How strongly can an electron–hole liquid bind?

Electrons of charge −1 and principal masses 1, 1 and 20 neutralize holes of charge 1 and principal masses 4, 4 and 40, in three dimensions, with Coulomb forces, in Hartree units. Both are fermions, whose numbers of flavours (spins and valleys, electrons first) are (1, 2), (1, 4), (1, 8), (8, 1) or (8, 4). We bound e, the least energy per hole over all numbers of particles.

The ratios of lower to upper bounds come from the printed numbers, and are rounded up.

Freeze one species, and let the other, with ν flavours and density ρ, move among them. By the Lieb–Thirring inequality its kinetic energy is at least K∫ρ^(5/3), with K = 0.3(6π²/(1.456ν))^(2/3)/m, where the geometric mean mass m is 2.715 for electrons and 8.618 for holes. Each step is rounded to the safe side.

Baxter's inequality bounds the whole Coulomb energy by −pΣ1/Dᵢ, Dᵢ being a moving particle's distance to the nearest frozen one, and p = 3. Add and subtract μ for each moving particle. Minimizing over ρ, the well (p/r − μ)₊ around each frozen particle costs at most w/√μ, with w = (π²/2)(0.6/K)^(3/2)p³. So e ≥ −μ − w/√μ.

Flavours | (1, 2) | (1, 4) | (1, 8) | (8, 1) | (8, 4)
electrons move: K | 1.306 | 1.306 | 1.306 | 0.3267 | 0.3267
w | 41.50 | 41.50 | 41.50 | 331.7 | 331.7
best μ | 7.55 | 7.55 | 7.55 | 30.2 | 30.2
e ≥ | −22.7 | −22.7 | −22.7 | −90.6 | −90.6
holes move: K | 0.2593 | 0.1633 | 0.1029 | 0.4116 | 0.1633
w | 469.0 | 938.4 | 1877 | 234.6 | 938.4
best μ | 38.0 | 60.4 | 95.9 | 24.0 | 60.4
e ≥ | −115 | −182 | −288 | −71.9 | −182

Thomas–Fermi theory keeps the screening. By Teller's theorem its molecules lie above their separate atoms. For an atom of charge z, any screened potential zχ(br)/r with χ(0) = 1 gives E ≥ −1.6π(0.6/K)^(3/2)z^(5/2)I/√b − z²bJ/2, with I = ∫χ^(5/2)dy/√y and J = ∫χ′²dy. The best b turns that into −cz^(7/3)/K.

χ(y) | I, a Beta function | J | c ≤
(1 − y)², cut at 1 | B(1/2, 6) = 0.7388 | 4/3 | 2.376
(1 − y)⁷, cut at 1 | B(1/2, 37/2) = 0.4149 | 49/13 | 2.287
(1 + y)^(−1/2) | B(1/2, 3/4) = 2.396 | 1/8 | 2.365
(1 + y)^(−3) | B(1/2, 7) = 0.6820 | 9/7 | 2.225

By the Lieb–Oxford inequality, exchange and correlation gain at most 1.64∫ρ^(4/3). A share x of the kinetic energy caps that at 1.64²/(4xK) for each moving particle. So e ≥ −a/(1 − x) − s/x, which at best is −(√a + √s)², with the atoms' a = 2.225/K and s = 0.6724/K. Finally, split H = (T₁ + θV) + (T₂ + (1 − θ)V) to use both kinetic energies. Bounds −A and −B go with the coupling's square, so e ≥ −θ²A − (1 − θ)²B, or −AB/(A + B) at best.

Flavours | (1, 2) | (1, 4) | (1, 8) | (8, 1) | (8, 4)
electrons move: a | 1.704 | 1.704 | 1.704 | 6.811 | 6.811
s | 0.5149 | 0.5149 | 0.5149 | 2.059 | 2.059
e ≥ | −4.10 | −4.10 | −4.10 | −16.4 | −16.4
holes move: a | 8.581 | 13.63 | 21.63 | 5.406 | 13.63
s | 2.594 | 4.118 | 6.535 | 1.634 | 4.118
e ≥ | −20.7 | −32.8 | −52.0 | −13.0 | −32.8
electrons' θ, by Teller | 0.83 | 0.89 | 0.93 | 0.44 | 0.67
e ≥, both, by Baxter | −19.0 | −20.2 | −21.1 | −40.1 | −60.5
e ≥, both, by Teller | −3.43 | −3.65 | −3.81 | −7.26 | −11.0

From above, distant excitons with a spherical 1s orbital and the direction-averaged reduced mass 120/103 give e ≤ −0.5825. Fermi seas at hole density n give tn^(2/3) − un^(1/3), or −u²/(4t) at best.

Flavours | (1, 2) | (1, 4) | (1, 8) | (8, 1) | (8, 4)
t, kinetic | 2.013 | 1.889 | 1.812 | 0.9487 | 0.6297
u, exchange | 1.442 | 1.305 | 1.196 | 1.224 | 0.9155
e ≤, seas | −0.258 | −0.225 | −0.197 | −0.394 | −0.332
best lower/best upper | 5.89 | 6.27 | 6.55 | 12.5 | 18.9

So the matter is stable, and its binding is known to within a factor that runs from 5.89 to 18.9.